Driven two-mode Jaynes–Cummings model: bounds on ⟨b†b⟩

A doublet (σz = ±1, σ₊ = σ₋† = |↑⟩⟨↓|) couples to untruncated oscillators a and b. In units of a's quantum,
H = a†a + b†b + 2.5σz + 0.6(abσ₊ + a†b†σ₋) + 1.5(σ₊ + σ₋).
Enclose ⟨b†b⟩ in the lowest of the states that H connects to |0,0,↓⟩ (no quanta in a, none in b).

Bounds are rounded outwards (lower ones down, upper ones up), and pivots are rounded down. Widths come from the printed numbers.

abσ₊ annihilates |0,0,↓⟩, and σ₊ and a†b†σ₋ alternately generate |0,0,↓⟩, |0,0,↑⟩, |1,1,↓⟩, |1,1,↑⟩, |2,2,↓⟩, …. In this chain d(n) = ⟨n|H|n⟩ and β(n) = ⟨n−1|H|n⟩², counting sites from 0.
|j,j,↓⟩: d(2j) = j + j − 2.5 = 2j − 2.5, β(2j) = 0.36j².
|j,j,↑⟩: d(2j+1) = j + j + 2.5 = 2j + 2.5, β(2j+1) = 2.25.
Thus d = −2.5, 2.5, −0.5, 4.5, 1.5, 6.5, 3.5, 8.5, … and β = 0, 2.25, 0.36, 2.25, 1.44, 2.25, 3.24, 2.25, ….

The lowest state is a trial state for H + εb†b, whose lowest level therefore obeys E(ε) ≤ E(0) + ε⟨b†b⟩. So E(0) is needed from above, and E(±ε) from below. The state ψ = (200, −57, 16, −3) has Σψ² = 43514 and Σdψ² = −100000 + 8122.5 − 128 + 40.5 = −91965, and the links subtract 2(11400√2.25 + 912√0.36 + 48√2.25) ≥ 35438.4, so ⟨H⟩ ≤ (−91965 − 35438.4)/43514 ≤ −2.9278. Its own value of b†b, (256 + 9)/43514 ≈ 0.00609, is no bound.

For ε = 0.05, d(2j) = 2.05j − 2.5 and d(2j+1) = 2.05j + 2.5. For any weight q > 0, a link can lower the energy by at most qψ(n)² + (β/q)ψ(n−1)², by a completed square. So H ≥ diag R, with R(n) = d(n) − q(n) − β(n+1)/q(n+1) and q(0) = 0. The weights q(2j) = 1.6j and q(2j+1) = 6.25 give
R(2j) = 2.05j − 2.5 − 1.6j − 0.36 = 0.45j − 2.86,
R(2j+1) = 2.05j + 2.5 − 6.25 − 0.225(j+1) = 1.825j − 3.975.
Beyond site 3, R(n) ≥ R(4) = −1.96 ≥ x = −2.9278, so there the pivots of H − x, eliminated inwards by p(n) = d(n) − x − β(n+1)/p(n+1), are at least q(n). From q(4) = 3.2, rounding down:
p(3): 7.4778 − 1.44/3.2 → 7.0278
p(2): 2.4778 − 2.25/7.0278 → 2.1576
p(1): 5.4278 − 0.36/2.1576 → 5.2609
p(0): 0.4278 − 2.25/5.2609 → 0.0001
All are positive, so E(0.05) ≥ −2.9278.

For ε = −0.05, d(2j) = 1.95j − 2.5 and d(2j+1) = 1.95j + 2.5. The same q gives R(2j) = 0.35j − 2.86 and R(2j+1) = 1.725j − 3.975. Beyond site 3, R(n) ≥ R(4) = −2.16 ≥ x = −2.9285, and from q(4) = 3.2:
p(3): 7.3785 − 1.44/3.2 → 6.9285
p(2): 2.3785 − 2.25/6.9285 → 2.0537
p(1): 5.4285 − 0.36/2.0537 → 5.2532
p(0): 0.4285 − 2.25/5.2532 → 0.0001
So E(−0.05) ≥ −2.9285.

Hence ⟨b†b⟩ ≥ (−2.9278 + 2.9278)/0.05 = 0 (which is trivial) and ⟨b†b⟩ ≤ (−2.9278 + 2.9285)/0.05 = 0.014. With more digits in the energies, and ⟨b†b⟩ ≈ 0.00636 as the scale:
last site kept | ε | lower | upper | width/⟨b†b⟩
1 | ±0.1 | −0.17 | 0.17 | 53
1 | ±0.01 | −1.67 | 1.67 | 525
1 | ±0.001 | −16.7 | 16.7 | 5252
3 | ±0.1 | 0.0048 | 0.0079 | 0.49
3 | ±0.01 | −0.006 | 0.019 | 3.9
3 | ±0.001 | −0.12 | 0.13 | 39
7 | ±0.1 | 0.00605 | 0.00672 | 0.11
7 | ±0.01 | 0.006331 | 0.006398 | 0.011
7 | ±0.001 | 0.0063596 | 0.0063682 | 0.0014

The curvature −E″(0) ≈ 0.0066 adds about 0.0066|ε| to the width at small ε, while errors in the energies are divided by |ε|. From the row with last site 7 and ε = ±0.001, 0.0063596 ≤ ⟨b†b⟩ ≤ 0.0063682.